Exactly solvable pieces for the spin-1/2 Heisenberg model on the anisotropic honeycomb lattice, J = (1, 1/3)

Spins 1/2 sit on the infinite anisotropic honeycomb lattice. Its 2D cell has two sites (A1, A2), and A2(−1,0) is A2 shifted by (−1,0) cells. Each cell's three bonds form two symmetry classes:
class 1, J₁ = 1: A1–A2, A1–A2(−1,0) (making chains)
class 2, J₂ = 1/3: A1–A2(0,−1) (making dimers)
H = Σ J Sᵢ·Sⱼ counts each bond once, with ħ = 1. Bound the ground-state energy per site, e.

Decimal bounds are rounded outwards (lower ones down, upper ones up). Gaps and percentages come from the printed numbers.

Let cₖ be the mean of ⟨S·S⟩ over class k. The classes have 1 and 1/2 bonds per site, so e = c₁ + (1/6)c₂. An operator inequality on a small piece, averaged over its symmetry copies, constrains c₁ and c₂ in any state. Minimizing e under such constraints gives a lower bound. A piece's sites are numbered as listed, and a sum of spins shares its letter with its quantum number.

Single bonds allow −3/4 ≤ c₁, c₂ ≤ 1/4, so e ≥ −7/8, with the optimum c = (−3/4, −3/4).

Stars.
(a) On the two-arm star {A1, A2, A2(−1,0)}, K = S₂+S₃ and T = S₁+K give S₁·K = (1/2)T(T+1) − (1/2)K(K+1) − 3/8, with minimum −1 at (K, T) = (1, 1/2) (next 0 at (0, 1/2), then 1/2 at (1, 3/2)). Its two bonds of class 1 give 2c₁ ≥ −1, which the last optimum's −3/2 violates.
(b) On the three-arm star {A1, A2, A2(−1,0), A2(0,−1)}, K = S₂+S₃+S₄ and T = S₁+K give S₁·K = (1/2)T(T+1) − (1/2)K(K+1) − 3/8, with minimum −5/4 at (K, T) = (3/2, 1) (next −3/4 at (1/2, 0), then 1/4 at (1/2, 1)). Its bonds 1–2, 1–3 (class 1) and 1–4 (class 2) give 2c₁ + c₂ ≥ −5/4, which the last optimum's −9/4 violates.
By (a) and (b), e = (1/3)(2c₁) + (1/6)(2c₁ + c₂) ≥ −1/3 − 5/24 = −13/24, now at c = (−1/2, −1/4).

Trial states give upper bounds.
Put A2 down and A1 up in every cell. Then 2 of 2 and 1 of 1 bonds are antiparallel, so c = (−1/4, −1/4) and e ≤ −7/24 < −0.2916.
On each antiparallel bond of class 1, with i up and j down, now apply exp(−2iθ SˣᵢSʸⱼ), and write s = sin θ, u = cos θ. These gates commute, and a partner of spin S shortens a site's mean spin by u^(2S). Summing 2S over a site's partners gives m = 2. With g = uᵐ⁻¹, a gated bond's ⟨S·S⟩ is multiplied by gᵢgⱼ + s(gᵢ + gⱼ), and any other's by u^(2S) for each partner that its ends don't share:
  c₁ = −(1/4)u² − (1/2)su
  c₂ = −(1/4)u⁴
At s = 0.48, c ≈ (−0.40294, −0.14807) and e ≤ −0.4276.
Or isolate the bond {A1, A2}, repeated in every cell. Rotation-averaged ground states make all other bonds vanish. So e ≤ (−3/4)/2 = −3/8 = −0.375.

Each row keeps the pieces above it, except in the last column. Gaps run from the exact fractions above to the −0.4276 of the gated state, relative to its magnitude.
pieces added | inequalities kept for these pieces (the strongest for each left side) | e ≥ | gap | e ≥ from these and single bonds
single bonds | 4 | −0.8750 | 105% | −0.8750
stars | 3 | −0.5417 | 27% | −0.5417
Of the inequalities kept in all rows together, one isn't printed above, as no bound in the table needs it.

So −0.5417 ≤ e ≤ −0.4276. The gated state leaves slack 0.1941 in (a) and 0.2961 in (b). Multiplied by 1/3 and 1/6, that is 57% and 43% of the gap of 0.1141. With e ≤ −0.4276, the inequalities above force −0.500 ≤ c₁ ≤ −0.328; c₂ ≥ −0.593. Separable pairs have c₁ ≥ −1/4, so there are entangled bonds in class 1.

Varying J₂ alone needs no new inequality. The bound is then a broken line:
J₂ | optimal c | e ≥
0 to 1 | (−1/2, −1/4) | −1/2 − (1/8)J₂
1 to 2 | (−1/4, −3/4) | −1/4 − (3/8)J₂